Free energy of a lattice gas with plaquette interactions

Each site of the infinite square lattice is empty (0) or occupied (1). Every 2×2 block has Boltzmann weight 1 with no particle, just an adjacent pair, just a diagonal pair or three particles; 2 with one particle or four particles. Bound κ = lim Z^(1/N), where Z sums these weights on a rectangle of N sites with free boundaries. The free energy per site is −kT ln κ.

Bounds are rounded outwards (lower ones down, upper ones up), and the gaps between them come from the printed numbers.

Let λₙ and μₙ be the growth factors of Z per row on an open strip and on a cylinder, with rows of n sites. Building Z column by column instead uses a matrix S that is symmetric, because the weights are mirror symmetric. Rayleigh's principle for S, with half of a strip as trial vector, gives κ^(n−m) ≥ λₙ/λₘ for odd m < n, and tr Sⁿ gives κⁿ ≤ μₙ for even n (Calkin–Wilf).

Each growth factor is the top eigenvalue of a transfer matrix T. Rows equivalent under spatial symmetry form one class, as do those joined by a slash, which continue alike. Entry (i, j) sums the weights of all rows of class j that can follow one of class i.

Strip of 1, on 0, 1: T = [1 1; 1 1], so λ₁ = 2.
Strip of 2, on 00, 01, 11: T = [1 4 1; 2 2 1; 1 2 2] has the characteristic factor x³ − 5x² − 3x + 8, so λ₂ ≈ 5.2812.
Cylinder of 2, joined both ways round, on 00, 01, 11: T = [1 8 1; 4 2 1; 1 2 4] has the characteristic factor x³ − 7x² − 21x + 108, so μ₂ ≈ 7.9308.
Strip of 3, on 000, 001, 010/101, 011, 111: T = [1 4 8 4 1; 2 5 4 3 1; 4 4 2 2 1; 2 3 2 3 2; 1 2 2 4 4] maps (55, 47, 43, 37, 38) to (773, 666, 606, 524, 535), so 773/55 ≤ λ₃ ≤ 666/47. Numerically, λ₃ ≈ 14.119.
Cylinder of 3, on 000, 001, 011, 111: T = [1 12 12 1; 4 9 5 1; 4 5 4 2; 1 3 6 8] maps (54, 43, 34, 36) to (1014, 809, 639, 675), so 675/36 ≤ μ₃ ≤ 809/43. Numerically, μ₃ ≈ 18.795.
Strip of 4, on 0000, 0001, 0010, 0011, 0101, 0110, 0111, 1001, 1011, 1111: T = [1 4 8 4 16 4 4 4 8 1; 2 5 10 6 8 2 3 2 6 1; 4 10 5 3 4 2 3 4 3 1; 2 6 3 3 4 2 5 4 5 2; 8 8 4 4 2 1 2 2 2 1; 4 4 4 4 2 2 4 1 2 2; 2 3 3 5 2 2 6 1 3 4; 4 4 8 8 4 1 2 1 4 1; 4 6 3 5 2 1 3 2 3 2; 1 2 2 4 2 2 8 1 4 8] maps (36, 31, 28, 24, 26, 20, 20, 26, 22, 21) to (1357, 1164, 1061, 914, 973, 760, 757, 983, 826, 784), so 784/21 ≤ λ₄ ≤ 914/24. Numerically, λ₄ ≈ 37.708.
Cylinder of 4, on 0000, 0001, 0011, 0101, 0111, 1111: T = [1 16 16 32 16 1; 4 25 12 8 9 1; 4 12 11 4 10 2; 16 16 8 2 4 1; 4 9 10 2 9 4; 1 4 8 2 16 16] maps (57, 44, 30, 40, 26, 27) to (2964, 2269, 1560, 2067, 1346, 1401), so 2269/44 ≤ μ₄ ≤ 1560/30. Numerically, μ₄ ≈ 51.761.
Cylinder of 6, on 000000, 000001, 000011, 000101, 000111, 001001, 001011, 001111, 010101, 010111, 011011, 011111, 111111: T = [1 24 24 96 24 48 192 24 128 96 48 24 1; 4 57 44 108 32 36 112 20 32 44 20 17 1; 4 44 34 52 24 20 84 25 16 44 16 26 2; 16 108 52 57 29 24 56 16 8 17 8 11 1; 4 32 24 29 29 20 64 34 8 37 12 37 4; 16 72 40 48 40 33 56 18 8 16 9 10 1; 16 56 42 28 32 14 40 21 4 14 7 14 2; 4 20 25 16 34 9 42 45 4 26 10 44 8; 64 96 48 24 24 12 24 12 2 6 3 6 1; 16 44 44 17 37 8 28 26 2 11 5 17 4; 16 40 32 16 24 9 28 20 2 10 6 16 4; 4 17 26 11 37 5 28 44 2 17 8 44 16; 1 6 12 6 24 3 24 48 2 24 12 96 64] maps (47, 36, 26, 31, 21, 27, 21, 17, 28, 18, 16, 15, 16) to (17207, 13347, 9419, 11303, 7635, 9907, 7693, 6186, 10310, 6683, 5831, 5471, 5810), so 9419/26 ≤ μ₆ ≤ 6683/18. Numerically, μ₆ ≈ 366.50.

Each eigenvalue lies between a Rayleigh quotient and the largest ratio (Tv)ᵢ/vᵢ of a positive vector (Collatz–Wielandt), and what follows uses those enclosures unrounded, or the exact values. The table skips some odd n, takes the best m, and gives the least gap so far in ln κ over the estimated entropy, Δ ≈ 0.609 per site.
n | m | κ ≥ | κ ≤ | gap/Δ | time
2 | 1 | 2.6406 | 2.8162 | 11% | <0.01 s
3 | 1 | 2.6569 | – | 9.6% | <0.01 s
4 | 3 | 2.6707 | 2.6823 | 0.71% | <0.01 s
5 | 3 | 2.6727 | – | 0.59% | <0.01 s
6 | 5 | 2.6740 | 2.6752 | 0.074% | <0.01 s
8 | 7 | 2.67446 | 2.67459 | 0.0080% | <0.01 s
10 | 9 | 2.674519 | 2.674534 | 0.00092% | <0.01 s
12 | 11 | 2.6745265 | 2.6745285 | 0.00012% | 0.03 s
14 | 13 | 2.67452758 | 2.67452784 | 1.6×10⁻⁵% | 0.1 s
16 | 15 | 2.674527729 | 2.674527763 | 2.1×10⁻⁶% | 0.5 s

Parity matters here: λ₅/λ₄ = 2.67467 exceeds κ and μ₃^(1/3) = 2.659 is below κ.

Altogether 0.983772814 ≤ ln κ ≤ 0.983772828. With all weights raised to the powers 1 ∓ 0.0005, μ₁₆ gives κ ≤ 2.674027392 and κ ≤ 2.675028356. As ln κ is convex in that power, chords to κ ≥ 2.674527729 bound its slope, the mean log weight per site: 0.37418 ≤ ⟨ln w⟩ ≤ 0.37434. So the entropy has 0.60943 ≤ ln κ − ⟨ln w⟩ ≤ 0.60960.